Bound states of a network with six attractive vertices and three leads

The wires are AB, CE, GH, HI, JK, JL, KM, LM of length 1; AC, CD, DF, DG of length 2; BE, GJ of length 3. Half-infinite leads start at A and F (two of them). A continuous ψ has the energy ∫ψ′² + Σαψ(vertex)², with α = −1 at A, D, E, G, H and M; α = 0 at I and J; α = 2 at B, C, F, K and L. Count the levels λ = −κ² below the continuum, and bound them.

Bounds on λ and κ are rounded outwards (lower ones down, upper ones up), and for the supersolution κ coth κℓ is rounded down and κ/sinh κℓ up. Percentages and factors come from the printed bounds, and are rounded up.

For given vertex values, named after the vertices, the least energy is approached with ψ linear on the wires and nearly constant on the leads:

A²/2 + 10B²/3 + 4C² + D²/2 + E²/3 + 5F²/2 + 5G²/6 + H² + I² + 7J²/3 + 4K² + 4L² + M² − 2AB − AC − 2BE/3 − CD − 2CE − DF − DG − 2GH − 2GJ/3 − 2HI − 2JK − 2JL − 2KM − 2LM
= (5/2)(F − D/5)² + (I − H)² + (1/2)(A − 2B − C)² + (4/3)(B − 3C/4 − E/4)² + (1/4)(E − 5C)² − (7/2)(C + D/7)² + (33/70)(D − 35G/33)² + (10/33)(G − 33H/10 − 11J/10)² − (33/10)(H + J/3)² + (7/3)(J − 3K/7 − 3L/7)² + (25/7)(K − 3L/25 − 7M/25)² + (88/25)(L − 7M/22)² + (4/11)M².

With two negative squares, there are exactly two negative levels.

Cutting every wire at its midpoint lowers all levels, and forcing ψ = 0 at a vertex's neighbours raises the lowest. Either way, each attractive vertex is left at the centre of a star, whose κ solves one equation.

vertex | cut star | pinned star
A | κ[1 + tanh(κ/2) + tanh(κ)] = 1, κ ≤ 0.562 | unbound: Σ1/ℓ = 3/2 ≥ 1
D | κ[3 tanh(κ)] = 1, κ ≤ 0.612 | unbound: Σ1/ℓ = 3/2 ≥ 1
E | κ[tanh(κ/2) + tanh(3κ/2)] = 1, κ ≤ 0.816 | unbound: Σ1/ℓ = 4/3 ≥ 1
G | κ[tanh(κ/2) + tanh(κ) + tanh(3κ/2)] = 1, κ ≤ 0.627 | unbound: Σ1/ℓ = 11/6 ≥ 1
H, M | κ[2 tanh(κ/2)] = 1, κ ≤ 1.044 | unbound: Σ1/ℓ = 2 ≥ 1

So λ₁ ≥ −1.09. No pinned star binds, though the network does.

For given vertex values, the least energy plus κ²∫ψ² is a quadratic form. Its matrix Q has the diagonal α + κ×(leads) + Σκ coth κℓ and the off-diagonals −κ/sinh κℓ. At κ = 0.7, (κ coth κℓ, κ/sinh κℓ) is (1.158, 0.923) for ℓ = 1; (0.790, 0.368) for ℓ = 2; (0.721, 0.175) for ℓ = 3. Rounded down and applied to (2, 1, 2, 9, 3, 1, 30, 50, 40, 3, 2, 2, 3), Q gives

A: 1.648×2 − 0.923×1 − 0.368×2 = 1.637
B: 3.879×1 − 0.923×2 − 0.175×3 = 1.508
C: 4.738×2 − 0.368×(2 + 9) − 0.923×3 = 2.659
D: 1.370×9 − 0.368×(2 + 1 + 30) = 0.186
E: 0.879×3 − 0.175×1 − 0.923×2 = 0.616
F: 4.190×1 − 0.368×9 = 0.878
G: 1.669×30 − 0.368×9 − 0.923×50 − 0.175×3 = 0.083
H: 1.316×50 − 0.923×(30 + 40) = 1.19
I: 1.158×40 − 0.923×50 = 0.17
J: 3.037×3 − 0.175×30 − 0.923×(2 + 2) = 0.169
K: 4.316×2 − 0.923×(3 + 3) = 3.094
L: 4.316×2 − 0.923×(3 + 3) = 3.094
M: 1.316×3 − 0.923×(2 + 2) = 0.256

Such a positive vector with no negative row (a supersolution) makes Q positive semidefinite, so λ₁ ≥ −0.49. In general Q has one negative pivot for each level below −κ². Take the pivots from A to M.

At κ = 0.688 they are 1.62, 3.34, 4.62, 1.32, 0.660, 4.05, 1.54, 0.749, 0.010, 1.26, 3.63, 3.50, 0.726, and at 0.687 the negative one is K's −3.5, so −0.4734 ≤ λ₁ ≤ −0.4719.
At κ = 0.236 they are 0.791, 2.16, 3.63, 0.546, 0.0056, −0.256, 39.3, 1.01, 0.049, 2.42, 3.63, 3.59, 0.428, and at 0.235 the negative ones are F's −1.2 and I's −0.015, so −0.05570 ≤ λ₂ ≤ −0.05522.

Against those upper bounds, κ² of the deepest cut stars overstates the binding energies by at most a factor of 2.4 and a factor of 20, and the supersolution, with κ set just above the numerical ground state's, overstates the first by at most 3.9%.

With R the inverse of the zero-energy form's matrix, changing one α by −1/Rᵥᵥ makes that form singular, and a level passes through zero.

vertex | α | Rᵥᵥ | the count becomes
A | −1 | −2/33 | 1 for α ≥ 31/2
B | 2 | 1/33 | 3 for α < −31
C | 2 | −8/33 | 1 for α ≥ 49/8 ≈ 6.13
D | −1 | 70/33 | 3 for α < −103/70 ≈ −1.47
E | −1 | −68/33 | 1 for α ≥ −35/68 ≈ −0.515
F | 2 | 16/33 | 3 for α < −1/16 ≈ −0.0625
G | −1 | 0 | 2 for every α
H | −1 | −29/132 | 1 for α ≥ 103/29 ≈ 3.55
I | 0 | 103/132 | 3 for α < −132/103 ≈ −1.28
J | 0 | 3/4 | 3 for α < −4/3
K | 2 | 9/16 | 3 for α < 2/9 ≈ 0.222
L | 2 | 9/16 | 3 for α < 2/9 ≈ 0.222
M | −1 | 11/4 | 3 for α < −15/11 ≈ −1.36